A two-dimensional acceptor with heavy–light hole mixing

In effective atomic units H = ½p² + 0.25[(p_x² − p_y²)σ_x + 2p_xp_yσ_y] − 2σ_z − 1/r, with Pauli matrices σ for the two hole subbands. Enclose E, the lowest level with F_z = L_z + σ_z = 3, in the 2D continuum.

Bounds are rounded outwards (lower ones down, upper ones up), and each ε up to which W ≥ 0 is proved is rounded down. Gaps and percentages come from the printed numbers.

The bands' inverse masses are 0.5 and 1.5. At p = 0 the states σ_z = 1, −1 have energies −2 and 2, so the lowest edge is E₀ = −2. The kinetic energy is ½p·Gp for a 4×4 matrix G, whose symmetric choice has eigenvalues 0, 1 (×2) and 2. The momenta commute, so ½iε_abσ_z can be added to G_ab for free, which makes them 0.5 (×3) and 2.5.

The kinetic energy is at least 0.25p², and the sector's lowest Coulomb level has n = 5/2, so E ≥ −1/(2·0.5·2.5²) − 2 ≥ −2.16000. From above, the trial function r² e^(−λr) with n, m, spin = 5/2, 2, ↑ has ⟨H⟩ = 0.5λ² − 0.4λ − 2, and λ = 0.4 gives E ≤ −2.08.

To prove E ≥ ε, show that H − ε has no negative eigenvalue. For a share t of the kinetic energy, write H − ε = [t(p² + λ²)/2 − 1/r] + W. The bracket is diagonal in the Sturmians, which are Coulomb functions with the common exponent λ and ⟨1/r⟩ = 1. Its entries are tλn − 1, with n = radial nodes + |m| + ½, so only the first few are negative. W is a sum of squares ‖Xψ‖². Projecting each Xψ on a few Sturmians can only lower it, and leaves a finite matrix (Bazley–Fox).

Take t = 0.49, λ = 0.69 and ε = −2.11665, so that W = ½p·(G − 0.49)p + diag(0.0000055, 4.0000055). Drop the last term, which is positive. Let c₁ to c₈ be ψ's coefficients on (n, m, spin) = (5/2, 2, ↑), (7/2, 2, ↑), (9/2, 2, ↑), (9/2, 4, ↓), (11/2, 2, ↑), (11/2, 4, ↓), (13/2, 2, ↑), (13/2, 4, ↓). The bracket is nonnegative on all others, and on these it gives
  −0.15475c₁² + 0.18335c₂² + 0.52145c₃² + 0.52145c₄² + 0.85955c₅² + 0.85955c₆² + 1.19765c₇² + 1.19765c₈².
Projected on n ≤ 11/2, the term in p·(G − t)p adds
  0.4347(c₁ + 0.4152c₂ − 0.08316c₃ − 1.307c₄ − 0.1553c₅ − 0.5325c₆ − 0.07984c₇ − 0.2165c₈)²
  + 0.4901(c₂ + 0.4216c₃ + 0.07811c₄ − 0.3739c₅ − 1.282c₆ − 0.1923c₇ − 0.5214c₈)²
  + 0.4497(c₃ + (25√7/357)c₄ + 0.009580c₅ + 0.002711c₆ − 0.4561c₇ − 1.237c₈)²
  + 0.03004(c₄ + 0.2550c₆ − 0.03502c₈)²
  + 0.01030(c₅ + (25√3/153)c₆ + (√2/2)c₇ + 0.6328c₈)²
  + 0.02614(c₆ + (√5/5)c₈)²
  + 0.003450(c₇)²
  + 0.02043(c₈)².
The sum has the diagonal 0.280, 0.748, 1.06, 1.31, 0.949, 1.82, 1.32, 2.07. Eliminating c₈ down to c₁ gives the pivots 2.07, 1.27, 1.74, 0.906, 1.27, 0.809, 0.427, 0.019. With no negative pivots, E ≥ −2.11665.

Now every square is projected on n ≤ N + 1. The upper bound is Rayleigh–Ritz's on n ≤ N, with its own λ, and both are checked in interval arithmetic.
N | functions | λ | t | lower | upper | gap/binding | seconds, given λ
5/2 | 1 | 0.7 | 0.47 | −2.116 | −2.0800 | 0.45 | 0.05
7/2 | 2 | 0.65 | 0.4 | −2.0852 | −2.08000 | 0.064 | 0.05
9/2 | 4 | 0.65 | 0.38 | −2.0820 | −2.08056 | 0.018 | 0.05
13/2 | 8 | 0.65 | 0.38 | −2.080885 | −2.080758 | 0.0016 | 0.05
17/2 | 12 | 0.8 | 0.25 | −2.0807996 | −2.0807852 | 1.8e-4 | 0.06
23/2 | 18 | 0.8 | 0.25 | −2.08079177 | −2.08079034 | 1.8e-5 | 0.06
31/2 | 26 | 1 | 0.16 | −2.080790834 | −2.080790720 | 1.4e-6 | 0.05
43/2 | 38 | 1.2 | 0.11 | −2.0807907757 | −2.0807907703 | 6.7e-8 | 0.07
The binding energy obeys 0.0807907703 ≤ E₀ − E ≤ 0.0807907757, and relative gaps use its lower end. The earlier lower bounds fall short of the best upper one by 98.0% (heaviest mass) and 44% (the worked projection).

At N = 23/2 and λ = 0.8, a small t leaves more Sturmians with tλn < 1, and a large t makes W ≥ 0 fail sooner:
t | 1/(tλ) | W ≥ 0 is proved up to ε = | lower
0.03 | 41.7 | −2.00960 | none found
0.06 | 20.8 | −2.01920 | none found
0.1 | 12.5 | −2.03200 | −2.0807925
0.25 | 5.00 | −2.08000 | −2.08079177
0.37 | 3.38 | −2.11840 | −2.1185

The best Ritz function's moments (uncertified), with the first trial's in brackets, are ⟨1/r⟩ ≈ 0.163 (0.160), ⟨r⟩ ≈ 7.38 (7.50), ⟨p²⟩ ≈ 0.166 (0.160) and ⟨σ_z⟩ ≈ 1.00 (1.00). The weights of abs(m) = 2 and 4 are 0.99980 and 2.0e-4.

Other levels, bounded the same way:
sector | level | lower | upper | level − E ≥ | ≤
F_z = 1 | 1 | −4.35376 | −4.35345 | −2.27297 | −2.27265
F_z = 0 | 1 | −2.231389 | −2.231386 | −0.150599 | −0.150595
F_z = 2 | 1 | −2.229981 | −2.229979 | −0.149191 | −0.149188

The sector's lowest level of H + gσ_z is concave in g, and its slope is the mean ⟨σ_z⟩. So the chords between lower bounds at ±g and E ≤ −2.0807907703 enclose that mean.
g | lower at g | lower at −g | mean ≥ | ≤
0.6 | −1.4811247313 | −2.6806097690 | 0.99944 | 0.99970
0.06 | −2.0208149709 | −2.1407679763 | 0.999596 | 0.999621
0.006 | −2.0747931303 | −2.0867884350 | 0.9996066 | 0.9996108